Weighted Anderson clusters for the spin-½ Heisenberg J₁–J₃ chain

Each site n ∈ ℤ has a spin Sₙ of length ½ (ħ = 1), and

H = Σₙ [Sₙ·Sₙ₊₁ + Sₙ·Sₙ₊₃].

Bound the ground-state energy per site, e, by sharing each coupling among its copies in a finite cluster, equally and then optimally.

Gaps and percentage ranges come from the printed, rounded bounds, and the ranges are rounded outwards (lower ends down, upper ends up).

If the translates of K add up to H, then e is at least K's lowest level. All bounds are verified and rounded outwards. On S₁…S₄, equal shares give

K = (1/3) (S₁·S₂ + S₂·S₃ + S₃·S₄) + S₁·S₄.

For total spin 0, with S₁ + S₂ of length 0 or 1, the matrix is [[−1/2, √3/3], [√3/3, −1/2]]. The sectors of K begin at −(3 + 2√3)/6 ≈ −1.0774 for total spin 0 (2 multiplets), −0.706 for 1 (3) and 0.5 for 2 (1). So e ≥ −1.078.

The lowest multiplet has ⟨S₁·S₂⟩ = −0.25, ⟨S₂·S₃⟩ = −0.68 and ⟨S₃·S₄⟩ = −0.25. To first order, moving part of a positive coupling to a copy with a higher mean raises the level. Optimizing and rounding gives

K = 0.5 S₁·S₂ + 0.5 S₃·S₄ + S₁·S₄.

For total spin 0, with S₁ + S₂ of length 0 or 1, the matrix is [[−3/4, √3/4], [√3/4, −1/4]]. The sectors of K begin at −1 for total spin 0, −0.809 for 1 and 0.5 for 2. So e ≥ −1.

Matrix-product states of bond dimension χ give e ≤ −0.595 (χ = 2), −0.660 (χ = 4), −0.685 (χ = 8), −0.689 (χ = 16), −0.690 (χ = 32) and −0.691 (χ = 48). The table has each cluster's lower bound with equal shares, that level's total spin, and the bound with optimized shares. A gap is the distance to −0.691 as a fraction of |e| ≈ 0.691.

cluster | states | equal shares | total spin | gap | optimized | gap | time
S₁…S₄ | 16 | −1.078 | 0 | 56% | −1 | 45% | 0.01 s
S₁…S₅ | 32 | −0.885 | ½ | 28% | −0.884 | 28% | 0.01 s
S₁…S₆ | 64 | −0.893 | 0 | 29% | −0.884 | 28% | 0.02 s
S₁…S₇ | 128 | −0.795 | ½ | 15% | −0.75 | 8.5% | 0.06 s
S₁…S₈ | 256 | −0.799 | 0 | 16% | −0.75 | 8.5% | 0.2 s
S₁…S₉ | 512 | −0.759 | ½ | 9.8% | −0.736 | 6.5% | 0.3 s
S₁…S₁₀ | 1024 | −0.769 | 0 | 11% | −0.733 | 6.1% | 1 s
S₁…S₁₁ | 2048 | −0.745 | ½ | 7.8% | −0.721 | 4.3% | 1 s
S₁…S₁₂ | 4096 | −0.752 | 0 | 8.8% | −0.719 | 4.1% | 7 s
S₁…S₁₃ | 8192 | −0.735 | ½ | 6.4% | −0.712 | 3.0% | 9 s
S₁…S₁₄ | 16384 | −0.741 | 0 | 7.2% | −0.712 (unconverged) | 3.0% | 18 s

So −0.712 ≤ e ≤ −0.691. The lower bound comes from the row S₁…S₁₃, whose shares are listed below. Optimized, S₁…S₁₀ already beats the −0.735 of 13 spins with equal shares. On S₁…S₁₁ optimizing gains 0.024. With the rest kept equal, reweighting Sₙ·Sₙ₊₁ alone recovers 58% of the unrounded gain; Sₙ·Sₙ₊₃ alone, 15% (separate gains need not add up).

On S₁…S₁₃, the rounded shares below, listed from left to right, prove e ≥ −0.712. At the optimum, some state of the lowest level gives all copies of a term one mean. The means are uncertified.

term | copies' means at equal shares | new shares | common mean at the optimum | trial state
Sₙ·Sₙ₊₁ | −0.44, −0.38, −0.35, −0.32, −0.34, −0.34, −0.34, −0.34, −0.32, −0.35, −0.38, −0.44 | 0, 0.01, 0.07, 0.12, 0.13, 0.17, 0.17, 0.13, 0.12, 0.07, 0.01, 0 | −0.362 | −0.363
Sₙ·Sₙ₊₃ | −0.43, −0.38, −0.40, −0.33, −0.33, −0.33, −0.33, −0.40, −0.38, −0.43 | 0.07, 0.06, 0.08, 0.17, 0.12, 0.13, 0.16, 0.08, 0.06, 0.07 | −0.349 | −0.328

The classical energy is −0.5, so fluctuations deepen it by 38.2 to 42.4%. Linear spin-wave theory gives −0.6765, above [−0.712, −0.691].

With coupling J on Sₙ·Sₙ₊₃, the cluster S₁…S₄ has these rounded best shares. The upper bounds use χ ≤ 16.

J | equal-share bound | shares of Sₙ·Sₙ₊₁ | e ≥ | e ≤
0.25 | −0.628 | 0.31, 0.38, 0.31 | −0.626 | −0.487
0.5 | −0.757 | 0.375, 0.25, 0.375 | −0.75 | −0.543
1.5 | −1.429 | 0.625, −0.25, 0.625 | −1.25 | −0.863
2 | −1.791 | 0.55, −0.1, 0.55 | −1.577 | −1.052